A moment bootstrap for the Hubbard model on the square lattice with diagonal bonds at n = 7/6

Spin-½ electrons move on an infinite two-dimensional lattice. The bond vectors, in the lattice basis, are of two types:
  α (sides): (1,0), (0,1), with t = 1
  β (diagonals): (1,1), (1,−1), with t = −0.2
Each site has eight bonds.

  H = −Σ_bonds t T_ij + Σ_sites U d_i,

with T_ij = Σ_σ (c†_iσ c_jσ + h.c.), n_i = n_i↑ + n_i↓ and d_i = n_i↑ n_i↓. Here U = 5. There are n = 7/6 electrons per site, and e is the ground-state energy per site. Which families of operators raise the lower bound on e most?

Bounds on e are rounded outwards (lower ones down, upper ones up). Gaps and percentages come from the rounded bounds.

For any operators O_a, the matrix ⟨O_a† O_b⟩ is positive semidefinite. The expectation values (moments) of a ground state averaged over the symmetries of H obey this. So the least energy of all symmetric moments that do, and that have the given density, is a lower bound, which a sum of squares certifies. Sites are named by position, so 10 is the site at (1,0). The equation of motion
  [c↑(11), H] = 0.2 [c↑(00) + c↑(02) + c↑(20) + c↑(22)] − [c↑(01) + c↑(10) + c↑(12) + c↑(21)] + 5 n↓(11) c↑(11)
suggests which O to try.

Positive density matrices on single bonds, kept throughout, give e ≥ −2.4401. At that optimum the amplitudes g = ⟨c†_i↑ c_j↑⟩ around a site have Σg² = 8 × 0.4059² ≈ 1.318, above Pauli's limit ⟨n↑⟩(1 − ⟨n↑⟩) = 0.583 × 0.417 ≈ 0.243. Operators are taken from windows: those of radius 0 and 1, counted in bonds, around the sites 00 01 02 10 11 hold 5 and 19 sites. Taking as O every c_i and c†_i in the largest window gives −0.8786. That optimum has Σg² = 4 × 0.209² + 4 × 0.064² ≈ 0.191. The site is empty, spin up, spin down or doubly occupied with probabilities 0.012, 0.4045, 0.4045 and 0.179, for which Cauchy–Schwarz allows 0.4045(√0.012 + √0.179)² ≈ 0.115, so no state has these moments. Adding b_iσ = (2n_i,−σ − 1)c_iσ gives −0.4414.

Upper bounds come from trial states. Uncorrelated sites, filled at random so as to minimize just the on-site terms, have energy 5/6. A Hartree–Fock state in a doubled cell (local spins up to 0.25, hardly any net spin) gives e ≤ −0.0564. Separate strips holding 3/4 of the bonds, in matrix-product states of bond dimension 120, give e ≤ −0.0881. A gap is the distance from a lower bound to −0.0881, relative to the energy 5/6 + 0.0881 ≈ 0.9214 gained over the uncorrelated sites.

Each round now tries every remaining family and keeps the best. One-site operators fill the window of radius 1, and the others that of radius 0, which has 8 bonds. Here a pair i, j is a bond; a triple i, j, k is any three connected sites; l is two bonds from i; ñ_i = n_i − 1; S is the spin. Adjoints and all spin components are included. The 4-site ρ is the density matrix of the sites 00 01 10 11. A ground state also has ⟨[H, O]⟩ = 0, which is tried for number-conserving O of low degree whose equation needs no new moments. Trials above a size limit were skipped. Each entry is the rise of the rounded lower bound, in percent of the distance 0.3533 from −0.4414 to the upper bound, and 0 stands for anything under 0.05.
family | new moments at first | round 1 | round 2 | round 3 | round 4 | round 5 | round 6
{n_i, n_i², S_i, c†_i c_j} | 132 | 0 | 0.1 | 0.1 | 0.1 | 0 | not tried
{c_i c_i, c_i c_j} | 53 | 0 | 0 | 0 | 0.1 | 0 | not tried
ñ_i c_j | 103 | 1.0 | 1.2 | 1.0 | 0.9 | kept | kept
S_i c_j | 119 | 10.2 | kept | kept | kept | kept | kept
c†_i c_j c_j | 108 | 0.9 | 0.9 | 0.7 | 0.7 | not tried | not tried
S_i S_j | 20 | 0 | 0 | 0 | 0 | 0 | 0
{c†_i b_j, b†_i b_j} | 217 | 0 | 0 | 0 | 0 | not tried | not tried
S_i b_j | 119 | 6.4 | 2.5 | kept | kept | kept | kept
ñ_i b_j | 103 | 2.5 | 0.4 | 0.2 | not tried | not tried | not tried
c†_i c_j c_k | 814 | 0.1 | 1.2 | 1.0 | kept | kept | kept
c_i c_j c_k | 194 | 0 | 0 | 0 | 0.1 | 0 | 0
S_i c_l | 68 | 0 | 0.7 | 0.8 | 0.8 | 0.7 | kept
4-site ρ | 157 | 1.6 | 0.4 | 0.4 | 0.2 | 0.1 | not tried
⟨[H, O]⟩ = 0 | 0 | no equations | no equations | no equations | 0.1 | 0.1 | 0.1
Once S_i c_j is in, the gain from c†_i c_j c_k grows from 0.1% to 1.2%. Once S_i c_j is in, the gain from S_i c_l grows from 0% to 0.7%. Most of what ñ_i b_j offered in round 1 is also supplied by S_i c_j.

In the ladder each row adds to those above it. The last columns are some uncertified means at one optimum. Sums and limits use their unrounded values.
added | moments | largest matrix | seconds for this solve alone | lower bound | gap | d_i | T_ij on α | T_ij on β | S_i·S_j on α | S_i·S_j on β | Σg² | its Cauchy–Schwarz limit
bonds only | 18 | 4 | <0.1 | −2.4401 | 255% | 0.291 | 1.624 | −1.624 | −0.313 | −0.313 | 1.318 | 0.233
c_i | 29 | 19 | <0.1 | −0.8786 | 86% | 0.179 | 0.835 | −0.257 | −0.482 | −0.223 | 0.191 | 0.115
b_i | 51 | 38 | <0.1 | −0.4414 | 38% | 0.219 | 0.734 | −0.172 | −0.291 | −0.272 | 0.142 | 0.177
S_i c_j | 170 | 54 | 0.1 | −0.4054 | 34% | 0.230 | 0.736 | −0.202 | −0.117 | 0.008 | 0.146 | 0.189
S_i b_j | 337 | 70 | 0.2 | −0.3965 | 33% | 0.232 | 0.735 | −0.208 | −0.132 | 0.014 | 0.146 | 0.190
c†_i c_j c_k | 1392 | 124 | 3 | −0.3928 | 33% | 0.232 | 0.735 | −0.209 | −0.126 | 0.009 | 0.146 | 0.191
ñ_i c_j | 1503 | 140 | 4 | −0.3896 | 33% | 0.233 | 0.735 | −0.209 | −0.124 | 0.008 | 0.146 | 0.192
S_i c_l | 1579 | 144 | 4 | −0.3873 | 32% | 0.233 | 0.735 | −0.207 | −0.120 | 0.006 | 0.146 | 0.192
⟨[H, O]⟩ = 0 | 1579 | 144 | 4 | −0.3868 | 32% | 0.233 | 0.733 | −0.207 | −0.120 | 0.007 | 0.145 | 0.192
A spin with eight neighbours has Σ_j S_i·S_j ≥ −2.5. In the row 'b_i', a site holds a spin with probability 0.729, which allows −1.823, yet the sum is −2.251. The later rows respect this to 0.01.

From the bound −0.3868 after round 6, leaving out c_i costs 0.2873; b_i costs 0.1607; S_i c_j costs 0.0256; S_i b_j costs 0.0067; c†_i c_j c_k costs 0.0040; ñ_i c_j costs 0.0028; S_i c_l costs 0.0024; ⟨[H, O]⟩ = 0 costs 0.0005.

The gap 0.2987 of the best bound splits among the terms of H by the difference of their uncertified means:
term | coefficient per site | mean in the bound | in the best trial state | part of the gap
d_i | 5 | 0.2325 | 0.2335 | 0.005
T_ij on α bonds | −2 | 0.733 | 0.592 | 0.282
T_ij on β bonds | 0.4 | −0.207 | −0.176 | 0.012

Result: −0.3868 ≤ e ≤ −0.0881, a gap of 32%. The best mean-field energy found, −0.0564, is too high by 0.0317 to 0.3304.